Weighted cluster bounds for the ionic Hubbard model on the plaquette ladder at n = 1/2

Spin-½ electrons move on an infinite one-dimensional lattice with sites A, B, C and D in each cell. Each cell's bonds, with the far end's cell offset in brackets, are of three types:
  α (in plaquettes): A–B, C–D, with t = 1
  β (in plaquettes): A–C, B–D, with t = 1
  γ (between plaquettes): B–A(1), D–C(1), with t = 0.5
Each site has three bonds.

  H = −Σ_bonds t T_ij + Σ_sites [U d_i + ε n_i],

with T_ij = Σ_σ (c†_iσ c_jσ + h.c.), n_i = n_i↑ + n_i↓ and d_i = n_i↑ n_i↓. Here U = 12; ε = −3 on A and D; ε = 3 on B and C. There are n = 1/2 electrons per site, or 2 per cell, and e is the ground-state energy per site. How well do clusters of 2 to 8 sites, and stars, bound e from below?

Bounds are rounded outwards (lower ones down, upper ones up), and levels are rounded down unless marked “about”. Unless stated otherwise, gaps and percentages come from the printed numbers.

Single bonds. Sharing each site's terms equally among its bonds writes H as a sum of two-site operators h.
  α, 2 per cell (1 = A, 2 = B): h = −T_12 + 4(d_1 + d_2) − n_1 + n_2. With N = 0 to 4 electrons the lowest levels are 0, −√2 ≥ −1.4143, −0.9624, 4 − √2 ≥ 2.5857 and 8.
  β, 2 per cell (1 = A, 2 = C): the same h as α.
  γ, 2 per cell (1 = B, 2 = A): h = −0.5 T_12 + 4(d_1 + d_2) + n_1 − n_2. The levels are 0, −0.5√5 ≥ −1.1181, −0.2971, 4 − 0.5√5 ≥ 2.8819 and 8.
The minima add, so e ≥ [2 × (−1.4143) + 2 × (−1.4143) + 2 × (−1.1181)]/4 ≥ −1.9734.

Stars. Give each site its own terms and half of each of its bonds. Its neighbours then enter through a single orbital 2, with hopping ½√(Σt²).
  A and D: Σt² = 2 × 1² + 0.5², so h = −0.75 T_12 + 12 d_1 − 3 n_1, with lowest levels 0, −1.5 − 0.75√5 ≥ −3.1771, −3.4457, 1.5 − 0.75√37 ≥ −3.0621 and 6 for N = 0 to 4.
  B and C: Σt² = 2 × 1² + 0.5², so h = −0.75 T_12 + 12 d_1 + 3 n_1, with lowest levels 0, 1.5 − 0.75√5 ≥ −0.1771, −0.3429, 10.5 − 0.75√101 ≥ 2.9625 and 18 for N = 0 to 4.
So e ≥ [2 × (−3.4457) + 2 × (−0.3429)]/4 = −1.8943.

Upper bounds come from trial states. Uncorrelated sites, filled at random so as to minimize just the on-site terms, have energy −1.5. A Hartree–Fock state (local spins up to 0.47, a net spin of 0.02 per site) gives e ≤ −1.67703. Matrix-product states of bond dimension 16 and 40 give e ≤ −1.68730 and −1.68732. A gap is the distance from a lower bound to −1.68732, relative to the energy −1.5 + 1.68732 = 0.18732 gained over the uncorrelated sites.

Anderson's clusters. Averaging a ground state over the lattice's symmetries keeps its energy and gives equivalent terms equal means. The equivalent sites are A ~ D and B ~ C. So if a cluster operator h has the same total coefficient, for each type of term, as one cell of H − μ Σ n_i, then 4e − 2μ = ⟨h⟩, which is at least the lowest level λ of h over all sectors of particle number and Sᶻ. Each bound has its own best μ, and a cluster's means refer to a mixture of the lowest states of h with the right density. Several clusters (I, II, …) may share h, and then their λ add. In equal sharing, each of them counts once for every symmetric copy that it has per cell. The table gives the lower bound on e when each total is shared equally, and when the shares are optimized. Sites are named by position, so B1 is site B of cell 1.
row | sites | shape | bonds | largest sector | equal weights | optimized | gap | seconds
(a) | A0 B0 C0; B0 D0 A1 | path; path | 1α 1β; 1β 1γ | 9 | −1.87439 | −1.77904 | 49% | 0.1
(b) | A0 B0 D0 A1 | star | 1α 1β 1γ | 36 | −1.70081 | −1.69921 | 6.3% | <0.1
(c) | A0 B0 C0 D0 A1 | 4-ring, one dangling site | 2α 2β 1γ | 100 | −1.71446 | −1.69518 | 4.2% | 0.2
(d) | A0 B0 C0 D0 A1 C1 | two 4-rings | 2α 3β 2γ | 400 | −1.73530 | −1.69174 | 2.4% | 0.7
(e) | A0 B0 C0 D0 A1 B1 C1 | two 4-rings, one dangling site | 3α 3β 2γ | 1225 | −1.70395 | −1.69073 | 1.8% | 2
(f) | A0 B0 C0 D0 A1 B1 C1 D1 | three 4-rings | 4α 4β 2γ | 4900 | −1.70466 | −1.68913 | 0.97% | 11
With equal weights (c), (d), (e) and (f) each lose to some smaller cluster. Optimized, (b) with 4 sites beats every equal-weight row.

Number the sites as listed, from 1. Row (a) has bonds α 12, β 13 in I and β 12, γ 13 in II. Its optimized weights, at μ = −0.23, round to
  h on I = −2 T_12 − 1.3 T_13 + 17.81 d_1 + 7.38 d_2 + 7.89 d_3 − 5.63 n_1 + 1.55 n_2 + 0.7 n_3.
  h on II = −0.7 T_12 − T_13 + 2.98 d_2 + 3.21 d_3 + 8.73 d_1 + 0.03 n_2 + 0.06 n_3 + 4.21 n_1.
With 0, 1, 2, … electrons the lowest levels are about 0.00, −6.374, −6.368, −4.76, 3.25, 12.90, 26.32 on I; 0.00, −0.282, −0.283, 2.03, 5.00, 10.43, 23.52 on II. The proved minima give e ≥ [−6.37373 − 0.28293 − 0.23 × 2]/4 ≥ −1.77917. A separate certificate, not shown, has less rounded coefficients, and its own minima over all particle numbers give −1.77904.

Row (c) has bonds α 12 34, β 13 24, γ 25. Its optimized weights, at μ = −2.56, round to
  h = −1.88 T_12 − 0.12 T_34 − 0.12 T_13 − 1.88 T_24 − T_25 + 10.32 d_1 + 10.31 d_4 + 3.37 d_5 + 23.04 d_2 + 0.96 d_3 − 0.43 n_1 − 0.43 n_4 − 0.02 n_5 + 10.85 n_2 + 0.27 n_3.
The levels are about 0.00, −1.09, −1.658, −1.661, −1.36, −0.12, 3.08, 10.63, 20.11, 34.27, 68.48. The proved minimum gives e ≥ [−1.66092 − 2.56 × 2]/4 = −1.69523. A separate certificate with less rounded coefficients gives −1.69518.

Row (d) has bonds α 12 34, β 13 24 56, γ 25 46. Its optimized weights, at μ = −1.686, round to
  h = −1.518 T_12 − 0.482 T_34 − 0.055 T_13 − 1.934 T_24 − 0.011 T_56 − 0.776 T_25 − 0.224 T_46 + 5.974 d_1 + 15.937 d_4 + 2.089 d_5 + 20.985 d_2 + 2.574 d_3 + 0.441 d_6 − 0.224 n_1 − 2.424 n_4 + 0.02 n_5 + 9.104 n_2 + 0.254 n_3 + 0.014 n_6.
The levels are about 0.00, −2.86, −3.393, −3.396, −3.391, −3.13, −2.66, −0.64, 2.26, 7.25, 16.15, 31.06, 61.49. The proved minimum gives e ≥ [−3.39555 − 1.686 × 2]/4 ≥ −1.69189. A separate certificate with less rounded coefficients gives −1.69174.

Row (e) has bonds α 12 34 56, β 13 24 57, γ 25 47. In its certificate, at μ = −1.13, h is the sum over rows of the coefficient times the average of the operators.
operators | equal share | mean at equal shares (uncertified) | optimized coefficient, rounded
T_ij on α bonds, total −2:
  T_12 | 1/3 | 0.36 | −1.35
  T_34 | 1/3 | 0.36 | −0.46
  T_56 | 1/3 | 0.32 | −0.19
T_ij on β bonds, total −2:
  T_13 | 1/3 | 0.36 | −0.05
  T_24 | 1/3 | 0.37 | −1.75
  T_57 | 1/3 | 0.33 | −0.2
T_ij on γ bonds, total −1:
  T_25 | 1/2 | 0.24 | −0.77
  T_47 | 1/2 | 0.25 | −0.23
d_i on A and D, total 24:
  d_1 | 1/3 | 0.003 | 5.02
  d_4 | 1/3 | 0.004 | 14.63
  d_5 | 1/3 | 0.003 | 4.35
d_i on B and C, total 24:
  d_2 | 1/4 | 0.0008 | 18.71
  d_3 | 1/4 | 0.0006 | 2.69
  d_6 | 1/4 | 0.00005 | 1.14
  d_7 | 1/4 | 0.0003 | 1.46
n_i on A and D, total −3.74:
  n_1 | 1/3 | 0.94 | −0.34
  n_4 | 1/3 | 0.93 | −2.46
  n_5 | 1/3 | 0.94 | −0.94
n_i on B and C, total 8.26:
  n_2 | 1/4 | 0.09 | 8.02
  n_3 | 1/4 | 0.07 | 0.09
  n_6 | 1/4 | 0.03 | 0.06
  n_7 | 1/4 | 0.05 | 0.09
The levels are about 0.00, −2.86, −3.97, −4.503, −4.504, −4.42, −4.27, −3.06, −1.48, 1.37, 4.63, 8.75, 16.60, 30.00, 57.04. The proved minimum gives e ≥ [−4.50364 − 1.13 × 2]/4 = −1.69091. A separate certificate with less rounded coefficients gives −1.69073. Equal weights let ⟨n_2⟩ exceed ⟨n_6⟩ by 0.06, and the optimum brings both to about 0.06.

Reweighting (e) gains 0.01322, or 79% of its gap at equal weights. By the unrounded bounds of separate runs, reweighting only n_i gives 25% of that gain, only d_i gives 7% and only T_ij gives 3%. Reweighting all but n_i gives 9%, all but d_i gives 86% and all but T_ij gives 34%.

The gap 0.00341 of (e) splits among the terms of H by the difference of their uncertified means:
term | coefficient per site | mean in the bound | in the best trial state | part of the gap
T_ij on α bonds | −0.5 | 0.34546 | 0.33767 | 0.00390
T_ij on β bonds | −0.5 | 0.34275 | 0.33799 | 0.00238
T_ij on γ bonds | −0.25 | 0.16271 | 0.13950 | 0.00580
d_i on A and D | 6 | 0.00167 | 0.00135 | −0.00192
d_i on B and C | 6 | 0.00038 | 0.00036 | −0.00012
n_i on A and D | −1.5 | 0.93942 | 0.94164 | −0.00333
n_i on B and C | 1.5 | 0.06058 | 0.05836 | −0.00333
These approximate parts add up to 0.00338.

Result: −1.68913 ≤ e ≤ −1.68732, a gap of 0.97%. The lower bound comes from row (f), by a separate certificate that is not shown. The best mean-field energy found, −1.67703, is too high by 0.01029 to 0.01210.